A one-dimensional complex A₃B with contact forces

The real line holds three bosons A of mass 9 and charge −1 and one particle B of mass 2 and charge 6. H = Σpᵢ²/2mᵢ + Σgᵢⱼδ(xᵢ − xⱼ) over six pairs (ħ = 1), with the charges' products g(AA) = 1 and g(AB) = −6. Is A₃B stable, and where is the bottom E of its spectrum?

Decimal bounds, including those on the margin of stability, are rounded outwards (lower ones down, upper ones up). Percentages come from the printed bounds.

A pair of reduced mass μ has the cusp exp(−κ|x|), with κ = −μg: κ(AA) = −1 × 9/2 = −9/2 and κ(AB) = 6 × 18/11 = 108/11. So AB is bound at −½ × 108/11 × 6 = −324/11.

Hall–Post: the internal kinetic energy is the sum of the pairs' relative ones with weights (mᵢ + mⱼ)/29, and each weight divides that pair's energy. Dropping the AA repulsion leaves E ≥ −3 × (324/11)/(11/29) = −28188/121 ≥ −232.9587.

Barta: E is at least the least Hψ/ψ of any positive ψ. The product ψ of the six cusps cancels every δ, and decays in each gap at the rate a = Σκ of the pairs spanning it. With vᵢ = −∂ᵢ ln ψ/mᵢ, the two orderings up to reflection have
ordering | a | v | Hψ/ψ = −Σ½mv² | probability
AAAB | 9/11, 117/11, 324/11 | −1/11, −12/11, −23/11, 162/11 | −9/242 − 648/121 − 4761/242 − 26244/121 = −29277/121 | 1/37
AABA | 9/11, 117/11, 9/11 | −1/11, −12/11, 54/11, 1/11 | −9/242 − 648/121 − 2916/121 − 9/242 = −3573/121 | 36/37
The least value, in AAAB, proves E ≥ −29277/121 ≥ −241.9587. The probabilities go as 1/Πa, and averaging gives E ≤ −1305/37 ≤ −35.2702.

The v need not be a gradient. Squaring ∂ᵢ + mᵢvᵢ proves E ≥ −max Σ½mv² whenever the separation speeds of two neighbours, before and after their exchange, add up to at least −2g: −2 for AA and 12 for AB. The optimum rounds to this, with v reversed and negated in mirror images.
ordering | v | Σ½mv²
AAAB | 0, −0.62, −1.62, 10.08 | 115.146
AABA | −1.68, −2.68, 3.32, 3.62 | 115.0138
In AAAB, for instance, AA has 2 × (−0.62) = −1.24, AA has 2 × (−1) = −2 and AB has 11.7 + 0.3 = 12 with AABA. Hence E ≥ −115.146.

For an upper bound, let the rate in a gap depend freely on the two groups that it separates: a = 14.4 for A–A₂B, 23.1 for B–A₃ and 22.4 for A₂–AB.
ordering | probability | v | Σ½mv² | contacts Σga
AAAB | 0.3840 | −1.6, −8/9, −7/90, 11.55 | 148.5 | 14.4 + 22.4 − 138.6 = −101.8
AABA | 0.6160 | −1.6, −8/9, 4, 1.6 | 42.60 | 14.4 − 134.4 − 86.4 = −206.4
The unrounded entries give E ≤ −82.9687, and sums of 3, 8 and 24 such functions, with identical particles told apart and then symmetrized, give −87.6405, −89.1874 and −89.6535 (1.3 s).

Against E ≤ −89.6535, relative gaps are 160% for Hall–Post, 170% for Barta and 28% for the unrounded v, whose bound is −115.0955 (7 ms). Dropping the AA repulsion lowers that to −129.671. Uncertified, the optimum's multipliers (and the trial state) give probability 0.382 (0.559) to AABA and 0.618 (0.441) to AAAB, while ⟨δ⟩ is 3.07 (6.83) for AA and 13.30 (11.08) for AB.

The same bound on the fragments gives thresholds of at least −70.4159 for A + A₂B, −324/11 for A₂ + AB and 0 for B + A₃. So A₃B is stable, by at least 19.2376, or about 21% of |E|.